Boundary terms in a cluster bound for the Hubbard model on a chain with four-rings and five sites per cell at n = 1/2

Spin-½ electrons move on an infinite one-dimensional lattice with sites A, B, C, D and E in each cell. Each cell's bonds, with the far end's cell offset in brackets, are of four types:
  α: A–C
  β: A–D, D–A(1)
  γ: B–D, D–E
  δ: C–E, B–C(1)
Coordination numbers are 3 for A and C, 2 for B and E, and 4 for D.

  H = −Σ_bonds t T_ij + Σ_sites U d_i,

with T_ij = Σ_σ (c†_iσ c_jσ + h.c.), n_i = n_i↑ + n_i↓ and d_i = n_i↑ n_i↓. Here t = 1 and U = 6. There are n = 1/2 electrons per site, or 5/2 per cell, and e is the ground-state energy per site.

Take the cluster A0 B0 C0 D0 E0 A1, with sites numbered 1 to 6 in that order. Sites are named by position, so B1 is site B of cell 1. Which equalities between the means of equivalent operators raise its lower bound on e most, starting from equal weights?

Bounds are rounded outwards (lower ones down, upper ones up). Gaps and percentages come from the printed numbers.

Averaging a ground state over the lattice's symmetries keeps its energy and gives equivalent terms equal means. The equivalent sites are B ~ E. So if a cluster operator h has the same total coefficient, for each type of term, as one cell of H − μ Σ n_i, then 5e − 2.5μ = ⟨h⟩, which is at least the lowest level λ of h over all sectors of particle number and Sᶻ. Each bound has its own best μ, and a cluster's means refer to a mixture of the lowest states of h with the right density. The cluster has the bonds α 13, β 14 46, γ 24 45, δ 35. Equal weights give
  h = −(T_13 + T_14 + T_24 + T_45 + T_46) − 2 T_35 + 3(d_1 + d_6) + 6(d_2 + d_3 + d_4 + d_5) − μ[0.5(n_1 + n_6) + (n_2 + n_3 + n_4 + n_5)],
and e ≥ −1.0674 at μ ≈ −0.51. The largest sector has 400 states. Some of the means that should agree are (uncertified)
  d_2 0.002, d_5 0.024;
  T_14 0.779, T_46 0.837;
  T_24 0.675, T_45 0.612;
  n_2 0.273, n_5 0.555.

Upper bounds come from trial states. Uncorrelated sites, filled at random so as to minimize just the on-site terms, have energy 0. A Hartree–Fock state (local spins up to 0.23, a net spin of 0.05 per site) gives e ≤ −0.7641. Matrix-product states of bond dimension 16, 40 and 100 give e ≤ −0.8923, −0.8996 and −0.9013. A gap is the distance from a lower bound to −0.9013, relative to the energy 0.9013 gained over the uncorrelated sites.

If operators F and G are equivalent in the lattice, a multiple of F − G may be added to h, and the best one forces ⟨F⟩ = ⟨G⟩. We write S_i for the spin at i, X_ij = Σ_σ (c†_iσ c_jσ + h.c.) n_i,−σ, Y_ij = Σ_σ (c†_iσ c_jσ + h.c.)(n_i,−σ − n_j,−σ)² and S_ij = ½ c†_i σ c_j + h.c. (σ being the Pauli matrices). For the five types of operator whose means disagree most, among simple ones on up to three orbitals, imposing just the most violated relation gives
  n_5 − n_2, with mean 0.282: e ≥ −1.0524;
  Y_15 − Y_26, with mean 0.278: e ≥ −1.0521;
  n_5 T_46 − n_2 T_14, with mean 0.272: e ≥ −1.0571;
  T_12 − T_56, with mean 0.268: e ≥ −1.0644;
  n_5 T_14 − n_2 T_46, with mean 0.224: e ≥ −1.0561.
Each step below makes such trials and keeps the best, reoptimizing all coefficients. An arrow is a translation, and ~ another symmetry.
step | F | G | their sites | ⟨F⟩, ⟨G⟩ before | both after | lower bound | its rise as a share of the starting gap
1 | Y_15 | Y_26 | A0 E0 ~ B0 A1 | 0.357, 0.079 | 0.209 | −1.0521 | 9.2%
2 | n_5 T_24 | n_2 T_45 | E0 B0 D0 ~ B0 D0 E0 | 0.358, 0.163 | 0.295 | −1.0399 | 7.3%
3 | T_26 | T_15 | B0 A1 ~ A0 E0 | 0.878, 0.743 | 0.784 | −1.0359 | 2.4%
4 | n_5 T_46 | n_2 T_14 | E0 D0 A1 ~ B0 A0 D0 | 0.362, 0.281 | 0.328 | −1.0346 | 0.8%
5 | X_51 | X_26 | E0 A0 ~ B0 A1 | 0.119, 0.082 | 0.105 | −1.0329 | 1.0%
6 | T_24 | T_45 | B0 D0 ~ D0 E0 | 0.744, 0.644 | 0.689 | −1.0312 | 1.0%
7 | n_5 n_6 | n_1 n_2 | E0 A1 ~ A0 B0 | 0.210, 0.186 | 0.197 | −1.0308 | 0.2%
8 | S_1·S_25 | S_6·S_25 | A0 B0 E0 ~ A1 B0 E0 | −0.031, −0.051 | −0.040 | −1.0305 | 0.2%
9 | n_5 | n_2 | E0 ~ B0 | 0.460, 0.439 | 0.452 | −1.0298 | 0.4%
10 | S_1·S_56 | S_6·S_12 | A0 E0 A1 ~ A1 A0 B0 | −0.050, −0.072 | −0.058 | −1.0294 | 0.2%
11 | X_61 | X_16 | A1 A0 ~ A0 A1 | 0.057, 0.042 | 0.050 | −1.0291 | 0.2%
12 | n_5 T_16 | n_2 T_16 | E0 A0 A1 ~ B0 A0 A1 | 0.114, 0.097 | 0.107 | −1.0289 | 0.1%

At step 2 the largest mismatch, 0.322 between T_12 and T_56, would have gained 0.0041, against 0.0122 for the one kept. Steps 1, 2, 3, 4, 5, 7, 8, 10, 11 and 12 bring in operators that h did not contain. Rounded to three decimals, the final certificate, at μ = −0.587, adds to h
  0.224(Y_15 − Y_26) − 0.024(n_5 T_24 − n_2 T_45) − 0.069(T_26 − T_15) − 0.149(n_5 T_46 − n_2 T_14) + 0.554(X_51 − X_26) + 0.367(T_24 − T_45) + 0.13(n_5 n_6 − n_1 n_2) + 0.365(S_1·S_25 − S_6·S_25) + 0.369(n_5 − n_2) + 0.202(S_1·S_56 − S_6·S_12) + 0.202(X_61 − X_16) + 0.125(n_5 T_16 − n_2 T_16).
With 0, 1, 2, … electrons the lowest levels are about 0.00, −2.22, −3.677, −3.677, −3.676, −2.75, −1.10, 1.74, 5.82, 11.63, 17.99, 26.25, 35.87. The proved minimum gives e ≥ [−3.6767 − 0.587 × 2.5]/5 ≥ −1.0289.

Optimizing the weights of H's terms imposes 6 relations and gives −1.0383. Whole families, with P_ij = c†_i↑ c†_i↓ c_j↓ c_j↑ + h.c. and R_kij = c†_k↑ c†_k↓ (c_i↓ c_j↑ + c_j↓ c_i↑) + h.c., add to that:
family | more relations | lower bound | share of that gap closed
+ S_k·S_ij | 14 | −1.0296 | 6.4%
+ X_ij | 10 | −1.0297 | 6.3%
+ n_k S_i·S_j | 14 | −1.0301 | 6.0%
+ Y_ij | 4 | −1.0304 | 5.8%
+ n_k T_ij | 14 | −1.0307 | 5.5%
+ R_kij | 14 | −1.0307 | 5.5%
+ S_i·S_j | 4 | −1.0309 | 5.4%
+ n_i n_j | 4 | −1.0313 | 5.1%
+ n_k n_i n_j | 4 | −1.0316 | 4.9%
+ d_k T_ij | 14 | −1.0348 | 2.6%
+ T_ij | 2 | −1.0350 | 2.4%
+ n_i d_j | 10 | −1.0353 | 2.2%
+ P_ij | 4 | −1.0375 | 0.6%
+ the families on up to two orbitals together | 42 | −1.0282 | 7.4%
+ the families on up to three orbitals together | 130 | −1.0268 | 8.4%
The first eight families' largest mismatches at the optimized weights are S_2·S_46 −0.126 against S_5·S_14 −0.178; X_15 0.140 against X_62 0.095; n_1 S_2·S_6 −0.010 against n_6 S_1·S_5 −0.048; Y_15 0.250 against Y_26 0.168; n_1 T_45 0.220 against n_6 T_24 0.162; R_216 0.060 against R_516 0.024; S_2·S_6 −0.056 against S_1·S_5 −0.125; n_1 n_5 0.169 against n_2 n_6 0.078.
The families d_i d_j and d_k S_i·S_j, with 18 relations in all, gain next to nothing alone and have no row. The last row took 9 s from a warm start, and the twelve chosen relations reach 95% of its gain over their starting point.

The gap 0.1255 of the best bound splits among the terms of H by the difference of their uncertified means:
term | coefficient per site | mean in the bound | in the best trial state | part of the gap
d_i on A | 1.2 | 0.0145 | 0.0136 | −0.001
d_i on B and E | 2.4 | 0.0099 | 0.0091 | −0.002
d_i on C | 1.2 | 0.0271 | 0.0202 | −0.008
d_i on D | 1.2 | 0.0290 | 0.0288 | −0.0002
T_ij on α bonds | −0.2 | 0.8882 | 0.8397 | 0.010
T_ij on β bonds | −0.4 | 0.7776 | 0.5932 | 0.074
T_ij on γ bonds | −0.4 | 0.6907 | 0.7721 | −0.033
T_ij on δ bonds | −0.4 | 0.9256 | 0.7107 | 0.086

Result: −1.0268 ≤ e ≤ −0.9013, a gap of 14%. The lower bound comes from adding the families on up to three orbitals together, by a separate certificate that is not shown. The best mean-field energy found, −0.7641, is too high by 0.1372 to 0.2627.